Testing the largest local energy for a quadratic-plus-quartic potential in two dimensions

(a) A particle in two dimensions has H = −∇² + V with V = r⁴/4 − r²/2 (ħ²/2m = 1). E₀ is its lowest energy. The ground state has no node, so work among radial states. Here ∇²ψ = ψ″ + ψ′/r, with weight r. Let φ > 0 have −φ′/φ = W, where W = r² − r. Prove or refute the claim E₀ ≤ sup Hφ/φ.
(b) As in (a), with V = r⁴ − r²/2 and W = r² + 2r.
(c) As in (a), with V = 9r⁴ − r²/2 and W = 4r² + 2r.

Bounds are rounded outwards (lower ones down, upper ones up). Gaps and percentages come from the rounded numbers as printed.

(a) The local energy is U = Hφ/φ = V + div W − W², where div W = W′ + W/r. Here
  div W = 3r − 2 and W² = r⁴ − 2r³ + r²
  U = −3r⁴/4 + 2r³ − 3r²/2 + 3r − 2
  59/25 − U = 3r⁴/4 − 2r³ + 3r²/2 − 3r + 109/25 = (3/4)(r² − 4r/3 − 2/3)² + (7/6)(r − 13/7)² + 1/350 ≥ 0
so sup U ≤ 59/25 = 2.36. As φ = e^(r²/2 − r³/3) decays, its energy is an average of U, and the claim is true.

The other half of Barta's inequality, E₀ ≥ inf U, holds for any other W too, and needs no decay. With W = br² + a, U = (1/4 − b²)r⁴ − (2ab + 1/2)r² + 3br − a² + a/r, and inf U is largest near a = 0.191 and b = 0.444. For W = 13r²/30 + 1/5,
  div W = 13r/10 + 1/(5r) and W² = 169r⁴/900 + 13r²/75 + 1/25
  U = 14r⁴/225 − 101r²/150 + 13r/10 − 1/25 + 1/(5r)
  r(U − 83/100) = 14r⁵/225 − 101r³/150 + 13r²/10 − 87r/100 + 1/5 = (r − 3/2)²[(r − 1/2)²(14r/225 + 479/2250) + (9/250)(r − 7/9)²] + (9/200)(r − 5/6)² ≥ 0
so E₀ ≥ 83/100 = 0.83.

Upper bound. The state ψ = e^(−ar²/2) has ⟨rⁿ⁺²⟩/⟨rⁿ⟩ = (n + 2)/(2a), and kinetic energy a. So ⟨H⟩ = a + 1/(2a²) − 1/(2a), which has a minimum near a = 0.835, and a = 3/4 gives E₀ ≤ 3/4 + 8/9 − 2/3 = 35/36 < 0.973.

So 0.830 ≤ E₀ ≤ 0.973, a gap of 12% of the zero-point energy (1.15). Numerically (uncertified) E₀ ≈ 0.9022. On the same scale the lower bound misses it by 6.3%, and the upper bounds 2.360 and 0.973 by 127% and 6.2%.

(b) Here
  div W = 3r + 4 and W² = r⁴ + 4r³ + 4r²
  U = −4r³ − 9r²/2 + 3r + 4
  141/32 − U = 4r³ + 9r²/2 − 3r + 13/32 = (r − 1/4)²(4r + 13/2) ≥ 0
so sup U ≤ 141/32 < 4.41. As φ = e^(−r³/3 − r²) decays, its energy is an average of U, and the claim is true.

With W = br² + ar, U = (1 − b²)r⁴ − 2abr³ − (a² + 1/2)r² + 3br + 2a, and inf U is largest near a = 0.901 and b = 0.401. For W = r²/3 + 11r/12,
  div W = r + 11/6 and W² = r⁴/9 + 11r³/18 + 121r²/144
  U = 8r⁴/9 − 11r³/18 − 193r²/144 + r + 11/6
  U − 7/4 = 8r⁴/9 − 11r³/18 − 193r²/144 + r + 1/12 = (r − 1)²(8r²/9 + 7r/6 + 1/12) + r²/48 ≥ 0
so E₀ ≥ 7/4 = 1.75.

Upper bound. The state ψ = e^(−ar²/2) has ⟨rⁿ⁺²⟩/⟨rⁿ⟩ = (n + 2)/(2a), and kinetic energy a. So ⟨H⟩ = a + 2/a² − 1/(2a), which has a minimum near a = 1.48, and a = 3/2 gives E₀ ≤ 3/2 + 8/9 − 1/3 = 37/18 < 2.06.

So 1.75 ≤ E₀ ≤ 2.06, a gap of 15% of the zero-point energy (2.07). Numerically (uncertified) E₀ ≈ 2.006. On the same scale the lower bound misses it by 12%, and the upper bounds 4.41 and 2.06 by 116% and 2.6%.

(c) Here
  div W = 12r + 4 and W² = 16r⁴ + 16r³ + 4r²
  U = −7r⁴ − 16r³ − 9r²/2 + 12r + 4
  7 − U = 7r⁴ + 16r³ + 9r²/2 − 12r + 3 = r(r − 1/3)²(7r + 62/3) + (35/2)(r − 386/945)² + 2047/25515 ≥ 0
so sup U ≤ 7. As φ = e^(−4r³/3 − r²) decays, its energy is an average of U, and the claim is true.

With W = kr² + br + a, U = (9 − k²)r⁴ − 2bkr³ − (2ak + b² + 1/2)r² + (3k − 2ab)r + 2b − a² + a/r, and inf U is largest near a = 0.146, b = 1.50 and k = 1.86. For W = 2r² + 7r/5 + 7/40,
  div W = 6r + 14/5 + 7/(40r) and W² = 4r⁴ + 28r³/5 + 133r²/50 + 49r/100 + 49/1600
  U = 5r⁴ − 28r³/5 − 79r²/25 + 551r/100 + 4431/1600 + 7/(40r)
  r(U − 68/15) = 5r⁵ − 28r⁴/5 − 79r³/25 + 551r²/100 − 8467r/4800 + 7/40 = (r − 17/20)²[5r(r − 1/4)² + (27/5)(r − 1/5)² + r/200 + 1/250] + (1/16)(r − 1/2)² + 1799r/480000 + 17/40000 ≥ 0
so E₀ ≥ 68/15 > 4.53.

Upper bound. The state ψ = e^(−ar²/2) has ⟨rⁿ⁺²⟩/⟨rⁿ⟩ = (n + 2)/(2a), and kinetic energy a. So ⟨H⟩ = a + 18/a² − 1/(2a), which has a minimum near a = 3.25, and a = 3 gives E₀ ≤ 3 + 2 − 1/6 = 29/6 < 4.84.

So 4.53 ≤ E₀ ≤ 4.84, a gap of 6.6% of the zero-point energy (4.73). Numerically (uncertified) E₀ ≈ 4.719. On the same scale the lower bound misses it by 4.0%, and the upper bounds 7.00 and 4.84 by 48% and 2.6%.